The order of the low levels of two electrons on six charges 5/4 (triangle with its midpoints, R = 1.5 bohr)

Two electrons move in the continuum around fixed point charges: X(1), X(2) and X(3) form an equilateral triangle of side 2R, and X(4), X(5) and X(6) are the midpoints of the sides opposite them, in that order, where R = 1.5. In atomic units Ĥ = h₁ + h₂ + 1/r₁₂, with h = −∇²/2 − (5/4)/r_X(1) − (5/4)/r_X(2) − (5/4)/r_X(3) − (5/4)/r_X(4) − (5/4)/r_X(5) − (5/4)/r_X(6). Energies omit the Coulomb energy among the centres, 9·(25/16)/1.5 + 3·(25/16)/2.598 + 3·(25/16)/3 ≈ 12.742. The point group is D3h, with X(1) at (1.73, 0, 0) and X(4) at (−0.87, 0, 0) and the others placed by symmetry. Levels are numbered 1¹A₁′, 2¹A₁′, … in each sector. How much of their order can be proved?

Bounds are rounded outwards (lower ones down, upper ones up). Gaps come from the printed numbers.

The states of h below −1.3 are counted by the eigenvalues above 1 of its Birman–Schwinger kernel. Expanding that in 1224 Sturmians, with a bound on the rest, shows that eigenvalue number 29 is at most 0.978, so there are only 28: 6×a₁′ + 6×e′ + 3×a₂″ + 3×e″ + a₂′. Gaussian orbitals |i⟩ approximate those, and 2×a₁′ + e′ + e″ more allow for correlation. Bounds on their residuals prove h ≥ Σ eᵢ|i⟩⟨i| − 1.3(1 − P), where P projects on all 34. These are the main ones used below, with their radius about the centre of charge, their mean inverse distance from each kind of centre (which shows where they sit) and their e:

orbital | √⟨r²⟩ | ⟨1/r_X(1)⟩ | ⟨1/r_X(4)⟩ | e
1a₁′ | 1.11 | 0.60 | 1.03 | −4.996
1e′ | 1.49 | 0.66 | 0.85 | −4.009
1a₂″ | 1.63 | 0.49 | 0.67 | −3.090
2a₁′ | 1.96 | 0.70 | 0.63 | −3.057
2e′ | 1.8 | 0.66 | 0.73 | −3.029
1e″ | 2.2 | 0.46 | 0.53 | −2.313
3a₁′ | 2.3 | 0.44 | 0.50 | −2.276
3e′ | 2.6 | 0.44 | 0.52 | −2.158

Without repulsion a configuration has its bare energy, the sum of its e. A state with an electron outside P is only known to lie above −4.996 − 1.3 = −6.296, a ceiling on every bound from these orbitals. Bazley's projection restores part of the repulsion: by Cauchy–Schwarz, 1/r₁₂ is at least the operator that is (Q r₁₂ Q)⁻¹ on a set Q of configurations and 0 elsewhere, so that replacement lowers every level. Here Q holds all 1156 products, and the true Ĥ in the same space gives upper bounds (35 s). Each gap is relative to the level's distance below the one-electron ion at −4.994.

level | leading configuration (uncertified) | its bare energy | lower | upper | gap
1¹A₁′ | (1a₁′)² 96% | −4.996 − 4.996 = −9.992 | −9.212 | −9.170 | 1.0%
1³E′ | 1a₁′ 1e′ 99% | −4.996 − 4.009 = −9.005 | −8.465 | −8.452 | 0.38%
1¹E′ | 1a₁′ 1e′ 94% | −4.996 − 4.009 = −9.005 | −8.232 | −8.179 | 1.7%
2¹E′ | (1e′)² 52% | −4.009 − 4.009 = −8.018 | −7.571 | −7.554 | 0.66%
1³A₁′ | 1a₁′ 2a₁′ 98% | −4.996 − 3.057 = −8.053 | −7.556 | −7.533 | 0.91%
1³A₂″ | 1a₁′ 1a₂″ 98% | −4.996 − 3.090 = −8.086 | −7.542 | −7.521 | 0.83%
2³E′ | 1a₁′ 2e′ 98% | −4.996 − 3.029 = −8.025 | −7.494 | −7.465 | 1.2%
2¹A₁′ | 1a₁′ 2a₁′ 75% | −4.996 − 3.057 = −8.053 | −7.494 | −7.432 | 2.5%
1³A₂′ | (1e′)² 98% | −4.009 − 4.009 = −8.018 | −7.482 | −7.466 | 0.65%
1¹A₂″ | 1a₁′ 1a₂″ 96% | −4.996 − 3.090 = −8.086 | −7.443 | −7.394 | 2.0%
3¹A₁′ | (1e′)² 75% | −4.009 − 4.009 = −8.018 | −7.312 | −7.247 | 2.9%
3¹E′ | 1a₁′ 2e′ 48% | −4.996 − 3.029 = −8.025 | −7.281 | −7.199 | 3.7%
1¹E″ | 1a₁′ 1e″ 86% | −4.996 − 2.313 = −7.309 | −6.853 | −6.837 | 0.87%
1³E″ | 1a₁′ 1e″ 96% | −4.996 − 2.313 = −7.309 | −6.845 | −6.828 | 0.93%
2³A₁′ | 1a₁′ 3a₁′ 96% | −4.996 − 2.276 = −7.272 | −6.831 | −6.814 | 0.93%
4¹A₁′ | 1a₁′ 3a₁′ 94% | −4.996 − 2.276 = −7.272 | −6.814 | −6.788 | 1.4%
3³E′ | 1a₁′ 3e′ 96% | −4.996 − 2.158 = −7.154 | −6.744 | −6.722 | 1.3%
4¹E′ | 1a₁′ 3e′ 79% | −4.996 − 2.158 = −7.154 | −6.730 | −6.700 | 1.8%
3³A₁′ | 1e′ 2e′ 75% | −4.009 − 3.029 = −7.038 | −6.636 | −6.623 | 0.80%
2³A₂′ | 1e′ 2e′ 92% | −4.009 − 3.029 = −7.038 | −6.626 | −6.612 | 0.87%

The same calculation puts every other level at −6.598 or above, so exactly 5·1 + 5·2 + 6·3 + 4·6 = 57 states lie lower, counting each level's spin and spatial degeneracy. The proved order is 1¹A₁′ < 1³E′ < 1¹E′ < {2¹E′, 1³A₁′, 1³A₂″} < {2³E′, 2¹A₁′, 1³A₂′, 1¹A₂″} < {3¹A₁′, 3¹E′} < {1¹E″, 1³E″, 2³A₁′, 4¹A₁′} < {3³E′, 4¹E′} < {3³A₁′, 2³A₂′}, with chains of overlapping enclosures in braces. Within braces, 2¹E′ lies below 1³A₂″; 2³E′ and 1³A₂′ lie below 1¹A₂″; 1¹E″ lies below 2³A₁′ and 4¹A₁′; 1³E″ lies below 4¹A₁′. Repulsion puts 1³A₂′ below 1¹A₂″, although (1e′)² starts 0.068 above 1a₁′ 1a₂″.

Separate Temple–Lehmann bounds with correlated Gaussians narrow 1¹A₁′ to [−9.1757731, −9.1757328], 1³E′ to [−8.453705, −8.453338], 1¹E′ to [−8.18846, −8.18743], 2¹E′ to [−7.5595, −7.5567] and 3¹E′ to [−7.2226, −7.2168]. That sharpens the order to 1¹A₁′ < 1³E′ < 1¹E′ < 2¹E′ < {1³A₁′, 1³A₂″} < {2³E′, 2¹A₁′, 1³A₂′, 1¹A₂″} < 3¹A₁′ < 3¹E′ < {1¹E″, 1³E″, 2³A₁′, 4¹A₁′} < {3³E′, 4¹E′} < {3³A₁′, 2³A₂′}. Within braces, 2³E′ and 1³A₂′ lie below 1¹A₂″; 1¹E″ lies below 2³A₁′ and 4¹A₁′; 1³E″ lies below 4¹A₁′.

Where one configuration makes up at least half of both a triplet and a singlet of the same symmetry, the best of these enclosures test Hund's rule. The means are those of the pure configuration in each spin:

configuration | levels | ⟨r₁₂⟩ | ⟨1/r₁₂⟩ | singlet − triplet | lower level
1a₁′ 1e′ | 1³E′, 1¹E′ | 2.00, 1.44 | 0.569, 0.910 | [0.264878, 0.266275] | triplet
1a₁′ 2a₁′ | 1³A₁′, 2¹A₁′ | 2.14, 2.04 | 0.535, 0.698 | [0.039, 0.124] | triplet
1a₁′ 1a₂″ | 1³A₂″, 1¹A₂″ | 1.97, 1.70 | 0.584, 0.750 | [0.078, 0.148] | triplet
1a₁′ 1e″ | 1³E″, 1¹E″ | 2.29, 2.26 | 0.505, 0.546 | [−0.025, 0.008] | undecided
1a₁′ 3a₁′ | 2³A₁′, 4¹A₁′ | 2.40, 2.38 | 0.477, 0.515 | [0.000, 0.043] | undecided
1a₁′ 3e′ | 3³E′, 4¹E′ | 2.66, 2.63 | 0.451, 0.519 | [−0.008, 0.044] | undecided